Ranking seven arrangements of He₃⁴⁺ beside a charge −1 at R = 1.25 bohr

Two electrons (three for doublets and quartets) move in the continuum around fixed charges Z = 2, 2, 2 and −1, with X negative. In atomic units Ĥ is the sum of h = −∇²/2 − ΣZ/r for each electron and the Coulomb energies among the electrons and among the centres. With R = 1.25, the shapes are:
(a) He(1), He(2), X and He(3) lie on a line in that order, with spacing R (C∞v)
(b) He(1), He(2) and He(3) form an equilateral triangle, at a distance R from X at its centre (D3h)
(c) He(2), He(3) and X form an equilateral triangle, at a distance R from He(1) at its centre (C2v, in the yz plane)
(d) He(1), He(2), He(3) and X go round a square of side R (C2v, in the yz plane)
(e) He(1), He(2), He(3) and X form a regular tetrahedron of edge R (C3v)
(f) He(1), He(2), X and He(3) go round a rhombus of side R, whose angle at He(1) is 60° (C2v, in the yz plane)
(g) He(1), He(2), He(3) and X go round a rhombus of side R, whose angle at He(1) is 60° (C2v, in the yz plane)
How are their lowest singlets, triplets, doublets and quartets ordered?

Bounds are rounded outwards (lower ones down, upper ones up). Widths come from the printed bounds.

Each shape's own Coulomb energy, and certified bounds on its lowest one-electron levels, are:

shape | centres' energy | lower bounds on the levels of h
(a) | −2·2/1.25 + 4/1.25 − 2/2.5 + 4/2.5 + 4/3.75 ≈ 1.867 | 1σ −4.076, 2σ −2.842, 3σ −2.558
(b) | −3·2/1.25 + 3·4/2.165 ≈ 0.743 | 1a₁′ −3.2647, 1e′ −2.9283, 1a₂″ −1.6753
(c) | −2/1.25 + 2·4/1.25 − 2·2/2.165 + 4/2.165 = 4.8 | 1a₁ −4.805, 1b₂ −3.870, 2a₁ −3.034
(d) | −2·2/1.25 + 2·4/1.25 − 2/1.768 + 4/1.768 ≈ 4.331 | 1a₁ −4.898, 1b₂ −3.638, 2a₁ −3.158
(e) | −3·2/1.25 + 3·4/1.25 = 4.8 | 1a₁ −5.116, 1e −3.547, 2a₁ −2.238
(f) | −2·2/1.25 + 3·4/1.25 − 2/2.165 ≈ 5.476 | 1a₁ −5.299, 2a₁ −3.635, 1b₂ −3.595
(g) | −3·2/1.25 + 2·4/1.25 + 4/2.165 ≈ 3.448 | 1a₁ −4.584, 1b₂ −3.587, 2a₁ −2.893

The electrons' repulsion is positive, so filling those levels gives a lower bound, called bare. Bazley's bound restores part of the repulsion, by the Cauchy–Schwarz inequality 1/r₁₂ ≥ (Q r₁₂ Q)⁻¹ on a set Q of orbital pairs. Correlated Gaussians give the upper bound. If that lies below Bazley's bound ρ on the next level of the same symmetry (or a later one, if several are treated together), their residual, weighted by the inverse kinetic energy, gives a third lower bound (Temple and Lehmann). The lowest singlet has no node and so is totally symmetric, while for other spins the lower bounds are taken over every symmetry and Gaussians are tried in the likeliest. The leading configurations' weights are uncertified. Energies below include the centres' own, unrounded. Each enclosure's width is divided by the difference between the table's highest and lowest upper bounds, and braces group overlapping enclosures.

singlet | lowest found | bare | Bazley | best enclosure | width
(a) | ¹Σ⁺ (1σ)² 96% | −6.286 | −5.262 | [−5.1937064, −5.1936435] | 0.0046%
(b) | ¹A₁′ (1a₁′)² 89% | −5.787 | −5.207 | [−5.19640015, −5.19639298] | 0.00052%
(c) | ¹A₁ (1a₁)² 95% | −4.810 | −3.854 | [−3.8142181, −3.8141875] | 0.0022%
(d) | ¹A₁ (1a₁)² 96% | −5.465 | −4.437 | [−4.3883906, −4.3883527] | 0.0027%
(e) | ¹A₁ (1a₁)² 97% | −5.432 | −4.401 | [−4.35450702, −4.35449857] | 0.00061%
(f) | ¹A₁ (1a₁)² 98% | −5.122 | −4.065 | [−4.0168796, −4.0168414] | 0.0028%
(g) | ¹A₁ (1a₁)² 94% | −5.721 | −4.733 | [−4.6863520, −4.6862909] | 0.0044%

So (b) < (a) < (g) < (d) < (e) < (f) < (c), with (b) the lowest of these by at least 0.00268658. Of 21 comparisons with the upper bounds, the bare bounds settle 4, Bazley's 19 and the best 21. Without the centres' energy the order is (f) < (e) < (d) < (c) < (g) < (a) < (b).

triplet | lowest found | bare | Bazley | best enclosure | width
(a) | ³Σ⁺ 1σ 3σ 73% | −5.052 | −4.488 | [−4.46079, −4.45957] | 0.053%
(b) | ³E′ 1a₁′ 1e′ over 99% | −5.451 | −5.003 | [−4.9976919, −4.9976002] | 0.0040%
(c) | ³B₂ 1a₁ 1b₂ 99% | −3.875 | −3.262 | [−3.2528014, −3.2527791] | 0.00097%
(d) | ³B₂ 1a₁ 1b₂ 99% | −4.205 | −3.541 | [−3.5288933, −3.5288490] | 0.0019%
(e) | ³E 1a₁ 1e over 99% | −3.863 | −3.141 | [−3.1278408, −3.1277949] | 0.0020%
(f) | ³A₁ 1a₁ 2a₁ over 99% | −3.458 | −2.714 | [−2.698908, −2.698795] | 0.0049%
(g) | ³B₂ 1a₁ 1b₂ 99% | −4.724 | −4.108 | [−4.0947481, −4.0947052] | 0.0019%

So (b) < (a) < (g) < (d) < (c) < (e) < (f), with (b) the lowest of these by at least 0.5368102. Of 21 comparisons with the upper bounds, the bare bounds settle 13, Bazley's 21 and the best 21. Without the centres' energy the order is (f) < (c) < (e) < (d) < (g) < (a) < (b).

doublet | lowest found | bare | Bazley | best enclosure | width
(a) | ²Σ⁺ | −9.128 | −7.210 | [−7.12769, −7.11888] | 3.5%
(b) | ²E′ | −8.716 | −7.147 | [−7.147, −7.1246] | 8.8%
(g) | ²B₂ | −9.308 | −6.953 | [−6.9041, −6.8702] | 13%

No doublet was sought for (c), (d), (e) or (f). For the others {(b), (a)} < (g). Of 3 comparisons with the upper bounds, the bare bounds settle 0, Bazley's 2 and the best 2. Without the centres' energy the order is (g) < (a) < (b).

quartet | lowest found | bare | Bazley | best enclosure | width
(a) | ⁴Σ⁺ | −7.610 | −6.278 | [−6.22776, −6.22210] | 0.44%
(b) | ⁴A₂′ | −8.379 | −7.050 | [−7.037168, −7.036660] | 0.040%
(g) | ⁴B₂ | −7.617 | −5.795 | [−5.7876, −5.7593] | 2.2%

No quartet was sought for (c), (d), (e) or (f). For the others (b) < (a) < (g), with (b) the lowest of these by at least 0.808900. Of 3 comparisons with the upper bounds, the bare bounds settle 0, Bazley's 3 and the best 3. Without the centres' energy the order is (g) < (a) < (b).